A screened interlayer exciton in a magnetic field

For layers 1 apart with screening length r₀ = 1, the attraction is modelled as v = ∫₀^∞ e^(−t) dt/√(r² + 1 + t²). In excitonic units the relative motion in the continuum plane has H = −½∇² + V, with V = −v + 0.00125r² for equal masses and zero pseudomomentum in a field B = 0.1. Enclose E, the lowest level with angular momentum m = 2.

Bounds are rounded outwards (lower ones down, upper ones up), and coefficients so as to lower each tangent and raise the parabola. Gaps and percentages come from the printed numbers.

On radial functions, with measure r dr, H = −½(d²/dr² + (1/r)d/dr) + 2/r² + V. Near 0, v ≈ 0.7546, and far out v ≈ 1/r − 1.5/r³. Since V ≥ −1/r, the Coulomb level with no nodes, n = 5/2, gives E ≥ −1²/(2·2.5²) = −2/25. V is convex in 1/r, so it lies above its tangent at r = 5.2, 0.086 − 1.226/r. Hence E ≥ 0.086 − 1.226²/(2·2.5²) ≥ −0.0343. V is concave in r², so it lies below the parabola −0.2357 + 0.003335r² that touches at r = 6. Its frequency is ω = √0.00667, so E ≤ −0.2357 + 3ω ≤ 0.0094.

The positive function ψ = r² (r + 19)^(22.8) exp(−1.42r) has
  Hψ/ψ = V − 1.0082 + 0.55/r + 35.376/(r + 19) − 248.52/(r + 19)².
Interval arithmetic shows that this exceeds −0.016 everywhere, so by Barta's theorem E does too.
Some values, each from the unrounded v:
r | r·v | V | tangent | parabola | Hψ/ψ
0.2 | 0.149 | −0.744 | −6.04 | −0.236 | 2.17
0.6 | 0.405 | −0.674 | −1.96 | −0.234 | 0.392
1 | 0.583 | −0.581 | −1.14 | −0.232 | 0.108
3 | 0.888 | −0.285 | −0.323 | −0.206 | −0.0149
4 | 0.928 | −0.212 | −0.221 | −0.182 | −0.0145
6 | 0.964 | −0.116 | −0.118 | −0.116 | −0.0148
9 | 0.983 | −0.00795 | −0.0502 | 0.0344 | −0.00860
10 | 0.986 | 0.0264 | −0.0366 | 0.0978 | −0.00243
30 | 0.998 | 1.09 | 0.0451 | 2.77 | 0.720

Temple's E ≥ ⟨H⟩ − variance/(ρ − ⟨H⟩) needs a floor ρ under all but one level of m = 2. The tangent at r = 7, with n = 7/2, gives 0.1766 − 1.781²/(2·3.5²) ≥ 0.0471. That is used as ρ. The trial φ = r² (1 + 0.66r)exp(−0.66r) has Hφ = r² (1.3068 − 0.143748r)exp(−0.66r) + Vφ, so ⟨H⟩ ≈ 0.13068 − 0.18893 + 0.04649 = −0.01176, the first term being kinetic, with variance 3.84e-4. Subtracting 3.84e-4/0.0589 gives E ≥ −0.0183.

Lehmann's and Ritz's bounds from r² (1 + αr)exp(−αr), with a geometric sequence of α chosen afresh in each row. The moments (uncertified) are Ritz's, and the variance is that of the mixture with the highest Temple bound. Gaps are relative to the last ⟨v⟩.
functions | first α | ratio | ⟨r⟩ | ⟨v⟩ | variance | lower | upper | gap/⟨v⟩ | seconds, given the α
1 | 0.66 | – | 5.71 | 0.189 | 3.8e-4 | −0.0183 | −0.0117 | 0.035 | 0.007
2 | 0.75 | 1.2 | 5.67 | 0.187 | 1.5e-4 | −0.0151 | −0.0127 | 0.013 | 0.009
3 | 0.54 | 1.2 | 5.71 | 0.186 | 3.8e-5 | −0.01363 | −0.01302 | 0.0033 | 0.01
5 | 0.6 | 1.2 | 5.70 | 0.186 | 7.6e-6 | −0.01322 | −0.01309 | 7.0e-4 | 0.01
8 | 0.7 | 1.2 | 5.70 | 0.186 | 3.6e-7 | −0.0131174 | −0.0131115 | 3.2e-5 | 0.02
12 | 0.3 | 1.2 | 5.70 | 0.186 | 9.5e-9 | −0.01311211 | −0.01311194 | 9.1e-7 | 0.03
17 | 0.2 | 1.2 | 5.70 | 0.186 | 3.1e-9 | −0.013112004 | −0.013111952 | 2.8e-7 | 0.04

So −0.013112004 ≤ E ≤ −0.013111952. Half of the variance comes from r < 5.5 with one function, and from r < 20 with 17. Relative to ⟨v⟩, the earlier lower bounds fall short of the best upper one by 36% (Coulomb), 11% (tangent) and 1.6% (Barta).

Varying B:
B | tangent | parabola | lower | upper
0.035 | −0.0688 | −0.0421 | −0.06225 | −0.06224
0.07 | −0.0527 | −0.017 | −0.03857 | −0.03856
0.1 | −0.0343 | 0.0094 | −0.01312 | −0.01311
0.14 | −0.0059 | 0.0487 | 0.02518 | 0.02519
0.28 | 0.1133 | 0.2054 | 0.17981 | 0.17982